Boundary terms in a cluster bound for the t–J model on the cross-linked ladder at n = 2/3

Spin-½ electrons move on an infinite one-dimensional lattice with sites A and B in each cell, and the operators c are projected so that no site is doubly occupied. Each cell's bonds, with the far end's cell offset in brackets, are of three types:
  α (legs): A–A(1), B–B(1), with t = −1, J = 1
  β (rungs): A–B, with t = −0.7, J = 0.49
  γ (diagonals): A–B(1), B–A(1), with t = −0.5, J = 0.25
Each site has five bonds.

  H = Σ_bonds [−t T_ij + J(S_i·S_j − (1/4) n_i n_j)],

with T_ij = Σ_σ (c†_iσ c_jσ + h.c.), n_i = n_i↑ + n_i↓ and S_i the spin at i. There are n = 2/3 electrons per site, or 4/3 per cell, and e is the ground-state energy per site.

Take the cluster A0 B0 A1 B1 A2 B2 A3 B3, with sites numbered 1 to 8 in that order. Sites are named by position, so B1 is site B of cell 1. Which equalities between the means of equivalent operators raise its lower bound on e most, once the weights of H's own terms are optimized?

Bounds are rounded outwards (lower ones down, upper ones up). Gaps and percentages come from the printed numbers.

Averaging a ground state over the lattice's symmetries keeps its energy and gives equivalent terms equal means. All sites are equivalent. So if a cluster operator h has the same total coefficient, for each type of term, as one cell of H − μ Σ n_i, then 2e − (4/3)μ = ⟨h⟩, which is at least the lowest level λ of h over all sectors of particle number and Sᶻ. Each bound has its own best μ, and a cluster's means refer to a mixture of the lowest states of h with the right density. The cluster has the bonds α 13 24 35 46 57 68, β 12 34 56 78, γ 14 23 36 45 58 67. Equal weights give
  h = (1/3)(T_13 + T_24 + T_35 + T_46 + T_57 + T_68) + 0.175(T_12 + T_34 + T_56 + T_78) + (1/6)(T_14 + T_23 + T_36 + T_45 + T_58 + T_67) + (1/3)(S_1·S_3 + S_2·S_4 + S_3·S_5 + S_4·S_6 + S_5·S_7 + S_6·S_8) − (1/12)(n_1 n_3 + n_2 n_4 + n_3 n_5 + n_4 n_6 + n_5 n_7 + n_6 n_8) + 0.1225(S_1·S_2 + S_3·S_4 + S_5·S_6 + S_7·S_8) − (49/1600)(n_1 n_2 + n_3 n_4 + n_5 n_6 + n_7 n_8) + (1/12)(S_1·S_4 + S_2·S_3 + S_3·S_6 + S_4·S_5 + S_5·S_8 + S_6·S_7) − (1/48)(n_1 n_4 + n_2 n_3 + n_3 n_6 + n_4 n_5 + n_5 n_8 + n_6 n_7) − μ[0.25(n_1 + n_2 + n_3 + n_4 + n_5 + n_6 + n_7 + n_8)],
and e ≥ −1.01681 at μ ≈ −0.19. The largest sector has 560 states. Some of the means that should agree are (uncertified)
  T_13 −0.546, T_35 −0.473;
  S_1·S_3 −0.193, S_3·S_5 −0.233;
  n_1 n_3 0.367, n_3 n_5 0.436;
  T_12 −0.497, T_34 −0.106;
  n_1 n_2 0.330, n_3 n_4 0.478;
  T_14 0.009, T_36 −0.154;
  S_1·S_4 −0.052, S_3·S_6 0.008;
  n_1 n_4 0.438, n_3 n_6 0.481;
  n_1 0.634, n_3 0.700.
The optimized weights, at μ = −0.37, round to
  h = 1.1(T_13 + T_24 + T_57 + T_68)/4 + 0.9(T_35 + T_46)/2 + 0.11(T_12 + T_78)/2 + 0.59(T_34 + T_56)/2 + 0.58(T_14 + T_23 + T_58 + T_67)/4 + 0.42(T_36 + T_45)/2 + 1.22(S_1·S_3 + S_2·S_4 + S_5·S_7 + S_6·S_8)/4 + 0.78(S_3·S_5 + S_4·S_6)/2 + 0.01(S_1·S_2 + S_7·S_8)/2 + 0.48(S_3·S_4 + S_5·S_6)/2 + 0.27(S_1·S_4 + S_2·S_3 + S_5·S_8 + S_6·S_7)/4 + 0.23(S_3·S_6 + S_4·S_5)/2 − 0.18(n_1 n_3 + n_2 n_4 + n_5 n_7 + n_6 n_8)/4 − 0.32(n_3 n_5 + n_4 n_6)/2 − 0.12(n_1 n_2 + n_7 n_8)/2 − 0.0025(n_3 n_4 + n_5 n_6)/2 − 0.11(n_1 n_4 + n_2 n_3 + n_5 n_8 + n_6 n_7)/4 − 0.015(n_3 n_6 + n_4 n_5)/2 + 0.32(n_1 + n_2 + n_7 + n_8)/4 + 0.42(n_3 + n_4 + n_5 + n_6)/4.
With 0, 1, 2, … electrons the lowest levels are about 0.00, −0.53, −1.11, −1.29, −1.483, −1.484, −1.484, −1.41, −1.05. The proved minimum gives e ≥ [−1.48386 − 0.37 × 4/3]/2 ≥ −0.98860. A separate certificate, not shown, has less rounded coefficients, and its own minimum over all particle numbers gives −0.98843.

Upper bounds come from trial states. Uncorrelated sites, filled at random, have energy −299/1800. A Fermi sea with one fixed spin direction on each site in a tripled cell (hardly any net spin, densities that differ by up to 0.20 on equivalent sites) gives e ≤ −0.70542. Matrix-product states of bond dimension 16, 40 and 100 give e ≤ −0.90602, −0.91923 and −0.92444. A gap is the distance from a lower bound to −0.92444, relative to the energy −299/1800 + 0.92444 ≈ 0.75833 gained over the uncorrelated sites.

If operators F and G are equivalent in the lattice, a multiple of F − G may be added to h, and the best one forces ⟨F⟩ = ⟨G⟩. Below, operators are averaged over the permutations generated by (1 2)(3 4)(5 6)(7 8) and (1 7)(2 8)(3 5)(4 6). We write S_ij = ½ c†_i σ c_j + h.c. (σ being the Pauli matrices). For the five types of operator whose means disagree most, among simple ones on up to three orbitals, imposing just the most violated relation gives
  S_3·S_14 − S_1·S_23, with mean 0.014: e ≥ −0.98787;
  S_1·S_24 − S_3·S_24, with mean 0.013: e ≥ −0.98794;
  n_3 T_45 − n_3 T_14, with mean 0.010: e ≥ −0.98800;
  n_3 T_47 − n_1 T_25, with mean 0.009: e ≥ −0.98816;
  S_3·S_56 − S_3·S_12, with mean 0.009: e ≥ −0.98820.
Each step below makes such trials and keeps the best, reoptimizing all coefficients. An arrow is a translation, and ~ another symmetry.
step | F | G | their sites | ⟨F⟩, ⟨G⟩ before | both after | lower bound | its rise as a share of the starting gap
1 | S_3·S_14 | S_1·S_23 | A1 A0 B1 ~ A0 B0 A1 | −0.004, −0.018 | −0.007 | −0.98787 | 0.9%
2 | n_3 T_45 | n_1 T_23 | A1 B1 A2 → A0 B0 A1 | −0.080, −0.090 | −0.083 | −0.98752 | 0.5%
3 | S_1·S_56 | S_3·S_78 | A0 A2 B2 → A1 A3 B3 | −0.001, −0.006 | −0.004 | −0.98738 | 0.2%
4 | n_1 S_2·S_6 | n_3 S_4·S_8 | A0 B0 B2 → A1 B1 B3 | −0.058, −0.063 | −0.061 | −0.98707 | 0.5%
5 | S_1·S_25 | S_3·S_47 | A0 B0 A2 → A1 B1 A3 | 0.013, 0.006 | 0.009 | −0.98679 | 0.4%
6 | n_3 T_47 | n_1 T_25 | A1 B1 A3 → A0 B0 A2 | 0.098, 0.089 | 0.098 | −0.98643 | 0.6%
7 | S_1·S_24 | S_3·S_24 | A0 B0 B1 ~ A1 B0 B1 | 0.004, −0.001 | 0.0002 | −0.98628 | 0.2%
8 | S_3·S_57 | S_1·S_35 | A1 A2 A3 → A0 A1 A2 | 0.245, 0.241 | 0.242 | −0.98599 | 0.5%
9 | n_1 T_45 | n_3 T_67 | A0 B1 A2 → A1 B2 A3 | −0.018, −0.022 | −0.020 | −0.98587 | 0.2%

At step 8 the largest mismatch, 0.006 between n_3 T_78 and n_1 T_56, would have gained 0.00012, against 0.00029 for the one kept.

Optimizing the weights of H's terms imposes 10 relations and gives −0.98843. Whole families add to that:
family | more relations | lower bound | share of that gap closed
+ S_k·S_ij | 14 | −0.98628 | 3.4%
+ n_k T_ij | 14 | −0.98731 | 1.8%
+ n_k S_i·S_j | 14 | −0.98763 | 1.3%
+ n_k n_i n_j | 4 | −0.98818 | 0.4%
+ the families on up to three orbitals together | 46 | −0.98368 | 7.4%
The single families' largest mismatches at the optimized weights are S_3·S_14 −0.004 against S_1·S_23 −0.018; n_3 T_45 −0.079 against n_3 T_14 −0.089; n_1 S_2·S_6 −0.060 against n_3 S_4·S_8 −0.064; n_1 n_4 n_6 0.251 against n_1 n_3 n_6 0.250.
The last row took 1 s from a warm start, and the nine chosen relations reach 54% of its gain over their starting point.

The gap 0.05924 of the best bound splits among the terms of H by the difference of their uncertified means:
term | coefficient per site | mean in the bound | in the best trial state | part of the gap
T_ij on α bonds | 1 | −0.5274 | −0.4852 | 0.0422
S_i·S_j on α bonds | 1 | −0.2019 | −0.1746 | 0.0273
n_i n_j on α bonds | −0.25 | 0.3751 | 0.3842 | −0.0023
T_ij on β bonds | 0.35 | −0.2233 | −0.1962 | 0.0095
S_i·S_j on β bonds | 0.245 | −0.0054 | −0.0279 | −0.0055
T_ij on γ bonds | 0.5 | −0.0489 | −0.0742 | −0.0127
Three smaller terms, not listed, make up 0.0006. These approximate parts add up to 0.0591.

Result: −0.98368 ≤ e ≤ −0.92444, a gap of 7.8%. The lower bound comes from adding the families on up to three orbitals together, by a separate certificate that is not shown. The best mean-field energy found, −0.70542, is too high by 0.21902 to 0.27826.